The best order of 9 unequal ions in a linear harmonic trap

9 classical particles move on the x axis: 3 of kind A (charge q = 1, trap energy 2x²), 5 of kind B (charge q = 2, trap energy 2x²) and 1 of kind C (charge q = 3, trap energy 1.5x²). A pair at distance r adds qq′/r. Find the order in the ground state, and enclose its energy E₀.

Bounds, including the cost of other orders, are rounded outwards (lower ones down, upper ones up), and the closest rival's energy down and its slack up. Percentages come from the printed bounds.

Clusters first. Write each trap energy as kx²/2. The k total 35, so Lagrange's identity bounds the trap energy below by Σ_pairs kk′r²/70, and each pair can be minimized alone.
pair | number | energy | best r | minimum
AA | 3 | (8/35)r² + 1/r | 1.298 | 1.1555
AB | 15 | (8/35)r² + 2/r | 1.636 | 1.8343
AC | 3 | (6/35)r² + 3/r | 2.061 | 2.1838
BB | 10 | (8/35)r² + 4/r | 2.061 | 2.9117
BC | 5 | (6/35)r² + 6/r | 2.596 | 3.4665
So E₀ ≥ 83.98. The sum of a triple's three such pair energies has the minimum (certified as below) AAA 3.868 (×1), AAB 5.229 (×15), AAC 5.848 (×3), BAB 6.933 (×30), BAC 7.719 (×15), BBB 9.746 (×10), BBC 10.658 (×10). Each pair lies in 7 triples, and dividing the total by 7 gives E₀ ≥ 89.66. The 126 clusters of 4, divided by 21, give 95.44. The 126 clusters of 5, divided by 35, give 100.20.

In a fixed order each pair energy is convex in x′ − x, so it lies above its tangent at trial positions, a constant force qq′/r². The particles then decouple. With G the net force on one from the others, minimizing kx²/2 − Gx gives E ≥ E_trial − Σ (kx − G)²/(2k) for that whole order. Take BBBAAABBC at −2.39, −1.57, −0.87, −0.35, 0.03, 0.41, 0.94, 1.67, 2.82. For each later particle, a row gives the distance, the pair energy and the force on that particle.
B₁ | 0.82, 4.878, 5.949 | 1.52, 2.6316, 1.731 | 2.04, 0.9804, 0.481 | 2.42, 0.8264, 0.342 | 2.8, 0.7143, 0.255 | 3.33, 1.2012, 0.361 | 4.06, 0.9852, 0.243 | 5.21, 1.1516, 0.221
B₂ | 0.7, 5.7143, 8.163 | 1.22, 1.6393, 1.344 | 1.6, 1.25, 0.781 | 1.98, 1.0101, 0.51 | 2.51, 1.5936, 0.635 | 3.24, 1.2346, 0.381 | 4.39, 1.3667, 0.311
B₃ | 0.52, 3.8462, 7.396 | 0.9, 2.2222, 2.469 | 1.28, 1.5625, 1.221 | 1.81, 2.2099, 1.221 | 2.54, 1.5748, 0.62 | 3.69, 1.626, 0.441
A₄ | 0.38, 2.6316, 6.925 | 0.76, 1.3158, 1.731 | 1.29, 1.5504, 1.202 | 2.02, 0.9901, 0.49 | 3.17, 0.9464, 0.299
A₅ | 0.38, 2.6316, 6.925 | 0.91, 2.1978, 2.415 | 1.64, 1.2195, 0.744 | 2.79, 1.0753, 0.385
A₆ | 0.53, 3.7736, 7.12 | 1.26, 1.5873, 1.26 | 2.41, 1.2448, 0.517
B₇ | 0.73, 5.4795, 7.506 | 1.88, 3.1915, 1.698
B₈ | 1.15, 5.2174, 4.537
particle | G | kx | slack
B₁ | −9.583 | −9.56 | 6.61×10⁻⁵
B₂ | −6.176 | −6.28 | 0.00135
B₃ | −3.474 | −3.48 | 4.50×10⁻⁶
A₄ | −1.426 | −1.4 | 8.45×10⁻⁵
A₅ | 0.048 | 0.12 | 0.000648
A₆ | 1.745 | 1.64 | 0.00138
B₇ | 3.75 | 3.76 | 1.25×10⁻⁵
B₈ | 6.707 | 6.68 | 9.11×10⁻⁵
C₉ | 8.409 | 8.46 | 0.000434
The rows' pair energies sum to 13.3687 + 13.8086 + 13.0416 + 7.4343 + 7.1242 + 6.6057 + 8.671 + 5.2174, and the trap adds 37.7244. The minimum for BBBAAABBC is therefore in [112.9918, 112.9960].

trial for BBBAAABBC | lower | upper | gap/E₀
equal spacing 0.7 from −2.7, matched to the equilibrium | 63 | 124 | 54%
equilibrium rounded to 0.1 | 102 | 114 | 11%
equilibrium rounded to 0.01 | 112.9918 | 112.9960 | 0.0037%
equilibrium rounded to 0.001 | 112.99534 | 112.99560 | 0.00023%
Measured from the final upper bound, the cluster bounds leave 26%, 21%, 16% and 11%.

The closest rival, BBABAABBC, taken at −2.35, −1.53, −0.94, −0.44, 0.05, 0.43, 0.96, 1.69, 2.84, has the unbalanced forces −0.09, 0.29, −0.095, −0.229, −0.171, 0.264, 0.097, 0.014, −0.079, so it can't go below its energy less its slack, 113.685 − 0.034 = 113.651. Certifying all 252 orders (up to reflection) at their equilibria, in interval arithmetic, took 0.5 s. The table has the lowest 14 and the highest two.
rank | order | spacings | E, at least
1 | BBBAAABBC | 0.82, 0.70, 0.52, 0.38, 0.38, 0.53, 0.73, 1.15 | 112.99557
2 | BBABAABBC | 0.83, 0.58, 0.50, 0.49, 0.39, 0.53, 0.73, 1.14 | 113.683
3 | BBBAABABC | 0.82, 0.70, 0.52, 0.38, 0.49, 0.51, 0.61, 1.15 | 113.757
4 | BBAAABBBC | 0.83, 0.58, 0.39, 0.38, 0.49, 0.65, 0.73, 1.14 | 113.880
5 | BBAABABBC | 0.83, 0.58, 0.39, 0.48, 0.49, 0.53, 0.73, 1.14 | 113.965
6 | BBBBAAABC | 0.81, 0.69, 0.64, 0.49, 0.38, 0.40, 0.61, 1.16 | 114.06
7 | BBBABAABC | 0.82, 0.69, 0.52, 0.49, 0.48, 0.40, 0.61, 1.15 | 114.09
8 | BBABABABC | 0.82, 0.58, 0.50, 0.50, 0.50, 0.50, 0.61, 1.15 | 114.48
9 | BBAABBABC | 0.83, 0.58, 0.39, 0.48, 0.62, 0.50, 0.61, 1.15 | 114.84
10 | BBABBAABC | 0.82, 0.58, 0.50, 0.61, 0.48, 0.40, 0.61, 1.15 | 114.89
11 | BABBAABBC | 0.72, 0.52, 0.63, 0.49, 0.38, 0.53, 0.73, 1.14 | 115.28
12 | BABAABBBC | 0.72, 0.52, 0.52, 0.38, 0.49, 0.65, 0.72, 1.14 | 115.36
13 | BABABABBC | 0.72, 0.52, 0.52, 0.49, 0.49, 0.53, 0.73, 1.14 | 115.48
14 | BBBAABBAC | 0.82, 0.69, 0.52, 0.38, 0.50, 0.65, 0.54, 1.04 | 115.49
251 | AABBBCBBA | 0.46, 0.48, 0.61, 0.60, 0.71, 0.70, 0.65, 0.54 | 135.56
252 | AABBCBBBA | 0.45, 0.48, 0.61, 0.69, 0.70, 0.62, 0.65, 0.54 | 135.97
The first equilibrium's energy is at most 112.99558. So 112.99557 ≤ E₀ ≤ 112.99558, and the ground state is BBBAAABBC. Any inequivalent order costs at least 0.68 more, about 0.60% of E₀.